Choosing moments to bound the energy of a seven-site cluster with 12 bonds in the Hubbard model

The seven sites have one orbital each, and the 12 bonds are 1–2–…–7, 1–3, 1–5, 2–5, 3–7, 4–6 and 4–7. The Hamiltonian is H = −t Σ hᵢⱼ + U Σ nᵢ↑nᵢ↓, where hᵢⱼ = Σσ (c†ᵢσ cⱼσ + h.c.) hops along a bond. Here t = 1 and U = 4, so energies are in units of t.

E₀ is the lowest energy of this finite lattice model with eight electrons. Which of 10 families of constraints raise a lower bound on it most?

Bounds are rounded outwards (lower ones down, upper ones up), and in the table of candidates, shares between 1.5% and 2% are rounded down. Unless stated otherwise, gaps and percentages come from the printed numbers.

The one-electron levels are −3.483, −1.547, −0.618, 0.851, 1, 1.618 and 2.179, so eight free electrons close a shell below a gap of 0.149, at a total of −9.59. With the interaction, the best determinant found, with Sᶻ = 1, gives E₀ ≤ −1.571, and a Lanczos vector of spin 1 over 1225 determinants gives E₀ ≤ −2.328. Their difference, 0.757, serves as the correlation energy.

A ground state makes the matrix ⟨A†B⟩ positive semidefinite for A, B in any list of operators, and has ⟨A†(Σnᵢ − 8)⟩ = 0, so the least ⟨H⟩ under these conditions is a lower bound. The first list has 1, cᵢσ, nᵢ, nᵢ↑nᵢ↓, cᵢ↑cᵢ↓, the spins Sᵢ and their adjoints. Averaging over spin rotations and the four permutations of the sites that preserve H leaves 75 unknown moments, and the bound is −5.527. No state has the optimal moments found. They make site 1 empty, single and double with probabilities p₀ = 0.000, p₁ = 1.000 and p₂ = 0.000, for which Cauchy–Schwarz limits √(⟨h₁₂⟩² + ⟨h₁₃⟩² + ⟨h₁₅⟩²) to √(8p₁)(√p₀ + √p₂) = 0.00, yet they have √(1.118² + 0.710² + 0.710²) = 1.50.

At site 1 the equations of motion are
  [c₁↑, H] = −c₂↑ − c₃↑ − c₅↑ + 4n₁↓c₁↑,
  [n₁↓c₁↑, H] = 4n₁↓c₁↑ − (n₁↓c₂↑ − S⁻₁c₂↓ + c†₂↓c₁↑c₁↓) − (n₁↓c₃↑ − S⁻₁c₃↓ + c†₃↓c₁↑c₁↓) − (n₁↓c₅↑ − S⁻₁c₅↓ + c†₅↓c₁↑c₁↓).
They suggest some of these 10 candidates, each taken together with adjoints, spin-rotated images and i ↔ j:
- Hubbard operators: nᵢ↓cᵢ↑ on the 7 sites
- bond hops: c†ᵢσ cⱼσ′ on the 12 bonds
- bond pairs: cᵢσ cⱼσ′ on the 12 bonds
- spin-dressed electrons: Sᶻᵢcⱼ↑ + S⁻ᵢcⱼ↓ on the 12 bonds
- charge-dressed electrons: nᵢcⱼ↑ on the 12 bonds
- pair-dressed holes: c†ⱼ↓cᵢ↑cᵢ↓ on the 12 bonds
- exchange operators: Sᵢ·Sⱼ on the 12 bonds
- assisted hops: Σσ (nᵢ,−σ − ½)c†ᵢσ cⱼσ on the 12 bonds
- distant spin dressings: Sᶻᵢcₖ↑ + S⁻ᵢcₖ↓ on the 9 pairs i, k two bonds apart
- two-site density matrices: ρ ⪰ 0 on the 12 bonds

Each round tries every candidate left. The table gives the share of the remaining gap that it closes, and the best is kept. A row ends when its family is kept. Nothing tried in round 6 reaches 2%, so we stop there. Figures for sets whose bounds aren't printed use unrounded values.

candidate | round 1 | round 2 | round 3 | round 4 | round 5 | round 6
Hubbard operators | 64%
bond hops | 63% | 19% | 1.9% | 1% | 1% | 0.2%
bond pairs | 21% | 0% | 0% | 0% | 0% | 1%
spin-dressed electrons | 0% | 70%
charge-dressed electrons | 24% | 24% | 25% | 18%
pair-dressed holes | 21% | 6% | 17% | 14% | 25%
exchange operators | 0% | 0% | 0.1% | 0.2% | 0.5% | 0.2%
assisted hops | 29% | 29% | 1.5% | 0.3% | 0.3% | 0.1%
distant spin dressings | 0% | 8% | 34%
two-site density matrices | 19% | 29% | 3% | 1% | 4% | 1%

round | added | moments | largest block | seconds for the kept set | E₀ ≥ | gap/correlation energy
1 | Hubbard operators | 102 | 8 | 0.05 | −3.469 | 151%
2 | spin-dressed electrons | 256 | 18 | 0.1 | −2.672 | 45%
3 | distant spin dressings | 409 | 25 | 0.2 | −2.556 | 30%
4 | charge-dressed electrons | 661 | 35 | 0.5 | −2.515 | 25%
5 | pair-dressed holes | 1002 | 45 | 1.2 | −2.469 | 19%

The spin-dressed electrons work together with the Hubbard operators: they raise the bound by under 0.001 in round 1, but by 0.797 in round 2. Once the Hubbard operators are in, the gain from bond hops falls from 2.007 to 0.221. Leaving one family out of the final set multiplies its gap by 6.2 (Hubbard operators), 3.9 (spin-dressed electrons), 1.45 (distant spin dressings), 1.39 (charge-dressed electrons) and 1.33 (pair-dressed holes).

Here are some uncertified moments of the optima found, beside the symmetry-averaged trial state's. Spin correlations are left out where the energy needn't fix them yet.

moment | round 1 | round 2 | round 5 | trial state
⟨n₁⟩ | 1.154 | 1.166 | 1.166 | 1.175
⟨n₃⟩ | 1.133 | 1.138 | 1.136 | 1.127
⟨n₄⟩ | 1.151 | 1.132 | 1.134 | 1.134
⟨n₆⟩ | 1.138 | 1.130 | 1.131 | 1.130
⟨n₁↑n₁↓⟩ | 0.180 | 0.201 | 0.204 | 0.213
⟨n₃↑n₃↓⟩ | 0.198 | 0.224 | 0.226 | 0.232
⟨n₄↑n₄↓⟩ | 0.176 | 0.183 | 0.183 | 0.186
⟨n₆↑n₆↓⟩ | 0.183 | 0.197 | 0.204 | 0.216
⟨h₁₂⟩ | 0.713 | 0.439 | 0.413 | 0.351
⟨h₁₃⟩ | 0.713 | 0.723 | 0.727 | 0.750
⟨h₃₄⟩ | 0.650 | 0.687 | 0.606 | 0.582
⟨h₃₇⟩ | 0.897 | 0.907 | 0.942 | 0.991
⟨h₄₆⟩ | 0.597 | 0.470 | 0.481 | 0.466
⟨S₁·S₂⟩ | – | 0.084 | 0.078 | 0.130
⟨S₁·S₃⟩ | – | −0.129 | −0.117 | −0.130
⟨S₃·S₄⟩ | – | −0.139 | −0.088 | −0.092
⟨S₃·S₇⟩ | – | −0.177 | −0.185 | −0.195

The mean occupations per one-electron orbital, each rounded on its own, are:

level | round 1 | round 2 | round 5 | trial state
−3.483 | 2.000 | 1.942 | 1.941 | 1.931
−1.547 | 1.968 | 1.896 | 1.881 | 1.895
−0.618 | 1.805 | 1.829 | 1.834 | 1.866
0.851 | 0.956 | 1.048 | 0.993 | 0.985
1.000 | 0.797 | 0.947 | 0.960 | 1.000
1.618 | 0.305 | 0.212 | 0.215 | 0.172
2.179 | 0.169 | 0.127 | 0.175 | 0.152

With the multipliers checked in interval arithmetic, the families kept give −2.469 ≤ E₀ ≤ −2.328. For other values of U, here is the bracket with the first list and Hubbard operators, and the share of it that one more family closes.

U | −8 | −2 | 1 | 2 | 8 | 16
E₀ ≤ | −35.093 | −14.886 | −7.445 | −5.597 | 3.029 | 11.972
E₀ ≥ | −36.143 | −15.408 | −7.769 | −6.226 | 1.326 | 9.928
bond hops | 4% | 29% | 33% | 26% | 13% | 8%
bond pairs | 0% | 0% | 0% | 0% | 0% | 0%
spin-dressed electrons | 19% | 44% | 77% | 74% | 66% | 65%
charge-dressed electrons | 59% | 51% | 36% | 29% | 27% | 36%
pair-dressed holes | 26% | 25% | 18% | 12% | 3% | 2%
exchange operators | 0% | 0% | 0% | 0% | 0% | 0%
assisted hops | 26% | 20% | 24% | 26% | 35% | 49%
distant spin dressings | 3% | 4% | 10% | 7% | 16% | 20%
two-site density matrices | 22% | 22% | 27% | 28% | 36% | 52%